Hydrogen in a spherical cavity with a harmonic potential and a Neumann wall: local-energy bounds

In atomic units, H = −½∇² − 1/r + 0.005r² acts in the 3D continuum region r < 6, with ∂ψ/∂r = 0 at r = 6. Bound E, the second level with ℓ = 1, from both sides. Levels are counted within that sector.

Bounds are rounded outwards (lower ones down, upper ones up). Gaps come from the printed numbers.

Put r = 6x and write the radial function as r f(x). On 0 < x < 1,
  Hf = [−25x f″ − 100f′ − (300 − 324x³)f]/(1800x).
The boundary condition is f′(1) = −f(1). Any such f with one simple node and a bounded local energy e = Hf/f is the second eigenfunction of H − e, with eigenvalue 0, so E lies between the extremes of e. The node is put at x = 2/3. For e to stay finite, f needs f′(0) = −3f(0) (the cusp) and f″(2/3) = −6f′(2/3).

The simplest choice is f = 192 − 576x + 530x² − 135x³ − 18x⁴ = (2 − 3x)(96 − 144x + 49x² + 6x³). Then e = (10075 − 9450x + 14652x² − 23328x³ + 7938x⁴ + 972x⁵)/(86400 − 129600x + 44100x² + 5400x³), which is least at x = 0 and greatest near x = 0.80, so 403/3456 ≤ E ≤ 0.257.

Degree 5 allows:
  f = (2 − 3x)(96 − 144x + 28x² + 48x³ − 21x⁴) = 192 − 576x + 488x² + 12x³ − 186x⁴ + 63x⁵,
  f′ = −576 + 976x + 36x² − 744x³ + 315x⁴,
  f″ = 976 + 72x − 2232x² + 1260x³,
  1800x·Hf = 50800x − 151800x² + 188808x³ − 193824x⁴ + 139212x⁵ + 3888x⁶ − 60264x⁷ + 20412x⁸,
  e = (6350 − 9450x + 9426x² − 10089x³ + 2268x⁴ + 3888x⁵ − 1701x⁶)/(43200 − 64800x + 12600x² + 21600x³ − 9450x⁴).
Expand both polynomials in x^j(1 − x)^(6 − j):
j | numerator | denominator | ratio
0 | 6350 | 43200 | 0.1470
1 | 28650 | 194400 | 0.1474
2 | 57426 | 336600 | 0.1706
3 | 60115 | 288000 | 0.2087
4 | 29307 | 130950 | 0.2238
5 | 6711 | 31500 | 0.2130
6 | 692 | 3150 | 0.2197
The denominators are positive, so f has no other zero and e is a weighted mean of the ratios. Rows 0 and 4, rounded outwards, prove 0.1469 ≤ E ≤ 0.2239.

The next level in the sector is Δ ≈ 0.617 higher. Polynomials that share a numerical solution's node, near x = 0.6497, are fitted to flatten e about its energy. Checked exactly, they give:
degree | lower | upper | gap/Δ | seconds
6 | 0.1868 | 0.1960 | 0.015 | 0.01
8 | 0.18941 | 0.18966 | 4.1e-4 | 0.01
10 | 0.1895354 | 0.1895385 | 5.0e-6 | 0.02
12 | 0.189536910 | 0.189536995 | 1.4e-7 | 0.03

At E ≈ 0.18954 the eigenfunction's series begins 1 − 3x + 2.24x² + 0.784x³ − 0.963x⁴ − 0.951x⁵, and f/192 begins 1 − 3x + 2.54x² + 0.0625x³ − 0.969x⁴ + 0.328x⁵. The printed f of degree 5 has ⟨r⟩ ≈ 3.506, against 3.613 for the eigenfunction (both uncertified). Its bounds are 0.12 Δ apart, while its mean energy is only 0.0012 Δ below E (from unrounded values). With the node held at 2/3, the fit of degree 12 gives only 0.162 ≤ E ≤ 0.226, a gap of 0.10 Δ.

Local-energy bounds on the lowest level at four values of ℓ:
ℓ | lower | upper
0 | −0.48622 | −0.48621
1 | −0.07949 | −0.07948
2 | 0.06279 | 0.06280
3 | 0.20971 | 0.20972
So E lies above the lowest levels of ℓ = 0, 1 and 2, and below every level of ℓ = 3.